²⁰F in the d5/2–s1/2–d3/2 shell model with pairing and quadrupole forces, spin 6

²⁰F is modelled as one proton and three neutrons outside an inert ¹⁶O core, in the finite basis of the orbits 0d5/2, 1s1/2 and 0d3/2 at ε = 0, 0.9 and 5.1 MeV. They interact only through isovector pairing of time-reversed states, with G = 0.5 MeV (so that a J = 0 pair in one orbit gains (j + ½)G), and the force −0.2 MeV·(r₁r₂/b²)² P₂(cos θ₁₂) between distinct nucleons, for oscillator orbitals of length b. Bound E, the lowest of the 19 levels with spin I = 6.

Bounds are rounded outwards (lower ones down, upper ones up). Gaps come from the printed numbers, and each set of other percentages is rounded to sum to 100%, counting any unlisted rest.

Diagonal elements of the interaction V, in MeV:
d5/2–d5/2, J = 0…5: −2.06, −0.37, −0.06, 0.23, 0.28, −0.20
d5/2–s1/2, J = 2, 3: 0.08, −0.40 (T = 0) and −0.08, 0.40 (T = 1)
d5/2–d3/2, J = 1…4: −0.43, 0.15, 0.22, −0.20 (T = 0) and −0.35, −0.04, 0.40, −0.08 (T = 1)
s1/2–s1/2, J = 0, 1: −0.50, 0
s1/2–d3/2, J = 1, 2: −0.40, −0.08 (T = 0) and 0.40, 0.08 (T = 1)
d3/2–d3/2, J = 0…3: −1.49, −0.10, 0.29, −0.10
Between J = 0 pairs in d5/2, s1/2, d3/2, V ≈ [−2.06, −1.56, −1.40; −1.56, −0.50, −1.27; −1.40, −1.27, −1.49].

Average over all determinants of protons (d5/2)¹, neutrons (d5/2)³. Pair counts times means of the unrounded V, isospin 0 then 1, are 1.75·(−0.080) + 4.25·0.012 for d5/2–d5/2. With Σε = 0, this centroid, taken without regard to spin, is −0.09.

H is the sum over 6 pairs of V + (ε₁ + ε₂)/3, whose lowest eigenvalues, with their (J, T), are at least −3.500 (0, 1), −0.721 (1, 0), −0.616 (3, 0) and −0.452 (2, 1). So E ≥ 6·(−3.500) ≥ −21.00. By Yang's bound one pair state holds at most 4·22/(2·24) = 11/6 pairs, so filling the multiplets gives E ≥ (11/2)·(−3.500) + (1/2)·(−0.721) ≥ −19.62.

Minimizing ⟨H⟩ over two-body density matrices that obey necessary conditions gives a lower bound. Coupled to good angular momentum, the matrix has 63 entries, with ⟨I²⟩ = 42 (which fixes the spin only on average) and ⟨T²⟩ ≥ 2. D, Q and G require ⟨O†O⟩ ≥ 0 for O = aa, a†a† and a†a, and T1 and T2 require ⟨O†O + OO†⟩ ≥ 0 for a†a†a† and a†a†a, in blocks labelled by the rank and isospin of O. Where a row's optimum clearly violates a block not yet imposed, one is named. The last row gives up isospin averaging, to fix exactly Z = 1 valence proton.
conditions | blocks, largest size | E ≥ | gap | violated eigenvalue | time
D | 10, 5 | −6.26 | 155% | G(1, 0): −0.32 | 30 ms
DQ | 20, 5 | −6.26 | 155% | G(1, 0): −0.32 | 60 ms
DG | 22, 8 | −3.69 | 95% | T2(1/2, 1/2): −0.12 | 0.1 s
DQG | 32, 8 | −3.69 | 95% | T2(1/2, 1/2): −0.12 | 0.1 s
+T1 | 45, 22 | −3.69 | 95% | T2(1/2, 1/2): −0.12 | 0.3 s
+T2 | 60, 66 | −2.19 | 60% | – | 2 s
+sharp Z | 64, 130 | −1.56 | 45% | – | 35 s
From above, diagonalization (27 states, 10 ms) gives 0.37. So −1.56 ≤ E ≤ 0.37 MeV, with the lower bound from the +sharp Z row, whose own certificate isn't printed. Gaps to that upper bound are shares of 4.27 MeV, the depth of V's lowest eigenvalue.

In the trial state, the DQG certificate's squares make up its gap of 4.06 MeV (G 53%, D 47%). Of its 12 G blocks, these matter most. Listed, from unrounded values, are the lowest eigenvalue at the DQ optimum, the MeV lost if the block is dropped, its squares' value in the trial state, and the main transitions in its leading square.
block | eigenvalue | loss | value | transitions
(1, 0) | −0.32 | 0.84 | 0.53 | 60% d3/2→d5/2, 25% d3/2→d3/2, 9% s1/2→s1/2
(3, 0) | −0.05 | 0.12 | 0.89 | 50% d3/2→d3/2, 30% d3/2→d5/2, 14% d5/2→d5/2
(2, 0) | −0.09 | 0.075 | 0.72 | 78% d3/2→s1/2, 11% d3/2→d5/2, 10% s1/2→d3/2

The orbits' occupations (uncertified), and the number of pairs in the fullest J = 0 isotriplet:
optimum | d5/2 | s1/2 | d3/2 | pairs
DQ | 3.11 | 0.64 | 0.26 | 2.04
DQG | 3.54 | 0.37 | 0.09 | 1.30
+T1 | 3.54 | 0.37 | 0.09 | 1.30
+T2 | 3.61 | 0.32 | 0.07 | 0.73
diagonalization | 3.66 | 0.32 | 0.01 | 0

With ⟨H⟩ ≤ 0.37 added, the last rung proves that the lowest state has, on average, 2.36 to 4.00 nucleons in d5/2, 0.00 to 1.48 in s1/2 and 0.00 to 0.80 in d3/2.